Bottom of the lowest band, from local energies, in a base-centred orthorhombic lattice with space group Cmm2

A particle in the infinite continuum has H = −∇² + V, where

V = 1.5 C₁ + 2 C₂ + 1.5 C₃
C₁ = cos z
C₂ = sin z
C₃ = cos x cos y sin z

The coordinates are the phases bᵢ·r of the conventional cell's reciprocal basis, so ∇² = ∂x² + 1.5∂y² + 2∂z², with energies in units of ħ²b₁²/2m. Reciprocal vectors G = (h, j, l) have integer entries with h + j even, and |G|² = h² + 1.5j² + 2l². Bound the least energy E₀, which is measured from V's mean.

Bounds are rounded outwards (lower ones down, upper ones up). Percentages come from the printed numbers.

Term by term V ≥ −(1.5×1 + 2×1 + 1.5×1) = −5, and subdividing the cell proves V ≥ v = −3.81. To improve on E₀ ≥ −3.81, write H = (∇ + ∇S)†·(∇ + ∇S) + ε, with S real and periodic. Here ε = V + ∇²S − |∇S|² is the local energy of exp(−S). The first term is nonnegative and annihilates exp(−S), so min ε ≤ E₀ ≤ max ε (Barta).

Build S from C₁, C₂ and C₃. Each symmetrized wave C below has −∇²C = tC, so its coefficient in ∇Cᵢ·∇Cⱼ is that in CᵢCⱼ times (tᵢ + tⱼ − t)/2.

wave | t | size at most
C₁ | 2 | 1
C₂ | 2 | 1
C₃ | 4.5 | 1
C₄ = cos x cos y | 2.5 | 1
C₅ = cos 2x | 4 | 1
C₆ = cos 2y | 6 | 1
C₇ = cos 2z | 8 | 1
C₈ = sin 2z | 8 | 1
C₉ = cos 2x cos 2y | 10 | 1
C₁₀ = cos x cos y cos 2z | 10.5 | 1
C₁₁ = cos x cos y sin 2z | 10.5 | 1
C₁₂ = cos 2x cos 2z | 12 | 1
C₁₃ = cos 2y cos 2z | 14 | 1
C₁₄ = cos 2x cos 2y cos 2z | 18 | 1

C₁² = 1/2 + (1/2) C₇, so |∇C₁|² = 1 − C₇
C₁C₂ = (1/2) C₈, so ∇C₁·∇C₂ = −C₈
C₁C₃ = (1/2) C₁₁, so ∇C₁·∇C₃ = −C₁₁
C₂² = 1/2 − (1/2) C₇, so |∇C₂|² = 1 + C₇
C₂C₃ = (1/2) C₄ − (1/2) C₁₀, so ∇C₂·∇C₃ = C₄ + C₁₀
C₃² = 1/8 + (1/8) C₅ + (1/8) C₆ − (1/8) C₇ + (1/8) C₉ − (1/8) C₁₂ − (1/8) C₁₃ − (1/8) C₁₄, so |∇C₃|² = 9/16 + (5/16) C₅ + (3/16) C₆ − (1/16) C₇ − (1/16) C₉ + (3/16) C₁₂ + (5/16) C₁₃ + (9/16) C₁₄

For S = s₁C₁ + s₂C₂ + s₃C₃, ε has mean −s₁² − s₂² − 0.5625 s₃², and its terms include C₁ times 1.5 − 2 s₁, C₂ times 2 − 2 s₂ and C₃ times 1.5 − 4.5 s₃.

The coefficients 0.75, 1 and 1/3 would make ∇²S cancel V. Tuned for a term-by-term estimate, S = 0.25 C₁ + 0.26 C₂ + 0.33 C₃ gives
ε = −0.19135625 + C₁ + 1.48 C₂ + 0.015 C₃ − 0.1716 C₄ − 0.03403125 C₅ − 0.02041875 C₆ + 0.00170625 C₇ + 0.13 C₈ + 0.00680625 C₉ − 0.1716 C₁₀ + 0.165 C₁₁ − 0.02041875 C₁₂ − 0.03403125 C₁₃ − 0.06125625 C₁₄.
The waves add up to at most 3.312 in size, so E₀ ≥ −3.51.

Tuned for the true minimum, S = 0.38 C₁ + 0.37 C₂ + 0.32 C₃ gives
ε = −0.3389 + 0.74 C₁ + 1.26 C₂ + 0.06 C₃ − 0.2368 C₄ − 0.032 C₅ − 0.0192 C₆ + 0.0139 C₇ + 0.2812 C₈ + 0.0064 C₉ − 0.2368 C₁₀ + 0.2432 C₁₁ − 0.0192 C₁₂ − 0.032 C₁₃ − 0.0576 C₁₄.
At (0, π/2, 3π/2), ε ≈ −1.70, and subdivision proves −1.72 ≤ ε ≤ 1.6 everywhere.

Since min ε is concave in S, it can be maximized numerically, and then proved by subdivision. The listed waves join S in order of their terms' sizes in the last ε above. The shortfall is measured from the upper end of −1.1640 ≤ E₀ ≤ −1.1639, which Ritz's method and a Schur complement give in 634 fully symmetric functions (the ground state is positive, so it has that symmetry).

waves in S | rounded coefficients of C₁, C₂, C₃ | E₀ ≥ | relative shortfall | time
C₁, C₂ and C₃ | 0.38, 0.37, 0.32 | −1.708 | 47% | 68 ms
+ C₈, C₁₁ | 0.47, 0.44, 0.32 | −1.643 | 41% | 0.1 s
+ C₄, C₁₀, C₁₄ | 0.47, 0.63, 0.28 | −1.338 | 15% | 0.4 s
+ C₅, C₆, C₇, C₉, C₁₂, C₁₃ | 0.48, 0.66, 0.26 | −1.250 | 7.4% | 3.8 s
+ 14 more from the previous row's ε | 0.53, 0.75, 0.28 | −1.202 | 3.3% | 0.98 s

Add one wave to C₁, C₂ and C₃ and optimize again, for six of the eleven others. C₄ with a rounded coefficient of −0.19 gives E₀ ≥ −1.450 (removing 47% of the shortfall), C₅ with −0.034 gives −1.681 (5.0%), C₈ with 0.030 gives −1.649 (11%), C₁₀ with −0.025 gives −1.667 (7.5%), C₁₁ with 0.022 gives −1.678 (5.5%) and C₁₄ with −0.0053 gives −1.680 (5.1%).

Second-order perturbation theory gives −1.5²×(1/2)/2 − 2²×(1/2)/2 − 1.5²×(1/8)/4.5 ≈ −1.625, which is provably too low, by about 40% of |E₀|.